Barta bounds for the even (1,1) level of charges 2 and −1 in a plane at R = 8

An electron in ℝ² has H = −½Δ − 2/r_A + 1/r_B in atomic units, with A and B fixed 8 apart. With ξ = (r_A+r_B)/8 and η = (r_B−r_A)/8, the even (1,1) state is f(ξ)g(η), where f has one node and g has one node. We enclose its energy E without any integral.

Bounds are rounded outwards (lower ones down, upper ones up). Gaps come from the printed bounds.

For E = −(1/32)p², 2r_Ar_B(H−E) acts on fg as the sum of
X = −(ξ²−1)∂² − ξ∂ + p²(ξ²−1) − 8ξ and Y = −(1−η²)∂² + η∂ + p²(1−η²) − 24η.
X's second eigenvalue α and Y's second β grow with p and cancel at this level, so α + β ≥ 0 at some p proves E ≥ −(1/32)p². Barta's inequality, applied between the nodes, keeps them within the ranges of Xf/f and Yg/g for trial functions with the right numbers of nodes. These ratios have poles unless Xf and Yg vanish at the nodes.

From below, take p = 2.57, t = (ξ−1)/(ξ+1) in [0,1), and f = (ξ+1)^(1.0565) e^(−2.57ξ)h(t). Then Xf/f has the term (5.14×1.5565 − 8)ξ ≥ 0.00041, and the rest is −5.9587 − 0.5879t − [t(1−t)²h″ + (0.5 − 10.167t − 0.613t²)h′]/h. Put h = (t−0.04902)exp(∫v dt) with v = ℓ + (t−0.04902)(−0.0002), where ℓ ≈ −0.0016 has the least degree that makes Xf vanish at 0.04902. That makes the rest
4.2420 + 0.0035t − 0.0010t² + 0.0005t³ − (6×10⁻⁷)t⁴ − (4×10⁻⁸)t⁵,
which runs from 4.2420 at t = 0 to 4.2450 at 1. Adding the ξ term's 0.00041, α ≥ 4.242.
Put g = (η−0.9374)exp(∫v dη) with v = ℓ + (η−0.9374)(−0.9123 + 0.5673η − 0.2η²), where ℓ ≈ 3.8646 has the least degree that makes Yg vanish at 0.9374. Then Yg/g = 6.6049 − 24η − 6.6049η² − (1−η²)(20.8321 − 12.1219η + 8.6102η² − 4.0678η³ + 1.1473η⁴ − 0.3019η⁵ + 0.04η⁶) + η(4.7198 − 1.4441η + 0.7548η² − 0.2η³) − (−10.0699 − 6.5945η + 1.4246η² − 1.1346η³ + 0.4η⁴), the last bracket coming from differentiating the factor (η−0.9374). That is
−4.1573 − 0.5638η + 2.7483η² − 6.1647η³ + 6.8628η⁴ − 3.7659η⁵ + 1.1073η⁶ − 0.3019η⁷ + 0.04η⁸,
whose turning and end values are 17.3975 at η = −1, −4.1997 at 0.22, −4.1961 at 0.45, −4.1974 at 0.65, −4.1922 at 0.92 and −4.1951 at 1. So β ≥ −4.200, α + β ≥ 0.042, and E ≥ −(1/32)(2.57)² ≥ −0.20641. Here and below, coefficients are shown rounded, but each step and value uses the exact ones.

From above, take p = 2.52, and f = (ξ+1)^(1.087) e^(−2.52ξ)h(t). Then Xf/f has the term (5.04×1.587 − 8)ξ ≤ −0.00152, and the rest is −6.022 − 0.638t − [t(1−t)²h″ + (0.5 − 9.906t − 0.674t²)h′]/h. Put h = (t−0.0503)exp(∫v dt) with v ≈ −0.0003, which makes Xf vanish at 0.0503. That makes the rest
3.919 + 0.032t + 0.0003t² − (6×10⁻⁸)t³,
which runs from 3.919 at t = 0 to 3.951 at 1. Adding the ξ term's −0.00152, α ≤ 3.95.
Put g = (η−0.937)exp(∫v dη) with v = ℓ + (η−0.937)(−2.957 + 5.762η − 4.027η²), where ℓ ≈ 3.839 has the least degree that makes Yg vanish at 0.937. Then Yg/g = 6.350 − 24η − 6.350η² − (1−η²)(35.335 − 91.394η + 183.796η² − 212.590η³ + 158.221η⁴ − 76.797η⁵ + 16.217η⁶) + η(6.610 − 8.356η + 9.535η² − 4.027η³) − (−14.109 + 3.846η − 2.14η² − 11.524η³ + 8.054η⁴)
= −14.876 + 70.158η − 161.028η² + 142.255η³ + 13.494η⁴ − 135.793η⁵ + 142.004η⁶ − 76.797η⁷ + 16.217η⁸,
whose turning and end values are −4.012 at η = −1, −144.444 at −0.75, −3.979 at 0.47, −4.141 at 0.70, −4.068 at 0.87 and −4.365 at 1. So β ≤ −3.97, α + β ≤ −0.02, and E ≤ −(1/32)(2.52)² ≤ −0.1984.

At p = 2.57, α's floor 4.242 becomes −10.46 with the node 0.04902 at 0.03902, 2.02 with the node 0.04902 at 0.05902 and 4.242 without the coefficient −0.0002. At p = 2.57, β's floor −4.200 becomes −13.10 with the node 0.9374 at 0.8874, −380.92 with the node 0.9374 at 0.9874, −4.95 without the coefficient −0.9123, −4.99 without the coefficient 0.5673 and −4.29 without the coefficient −0.2. Without (ξ+1)^(1.0565), Xf/f would fall like −5.43ξ and give no bound.

Tuning p, the nodes and the polynomials in the two exponents, of the listed degrees in t and η, gives these bounds on E. It starts from a fit to the finite-difference results below. The slack is how far the floors lie under α and β at the true p.
degrees | lower | upper | gap/(−E) | slack under α, β | time
1, 1 | −0.215 | none | – | 4×10⁻⁵, 0.5 | 0.2 s
1, 2 | −0.207 | −0.097 | 54% | 4×10⁻⁵, 0.07 | 0.2 s
2, 3 | −0.206 | −0.183 | 11% | <10⁻⁶, 0.02 | 0.3 s
2, 4 | −0.2056 | −0.2003 | 2.6% | <10⁻⁶, 0.004 | 0.2 s
3, 5 | −0.2056 | −0.2044 | 0.58% | <10⁻⁶, 0.001 | 0.3 s
4, 7 | −0.20553 | −0.20538 | 0.073% | <10⁻⁶, 0.0002 | 0.3 s
5, 9 | −0.205520 | −0.205470 | 0.024% | <10⁻⁶, 4×10⁻⁵ | 0.3 s

Finite differences, uncertified, give E ≈ −0.205519 and α = −β ≈ 4.208, with f vanishing at t ≈ 0.049 and g vanishing at η ≈ 0.937.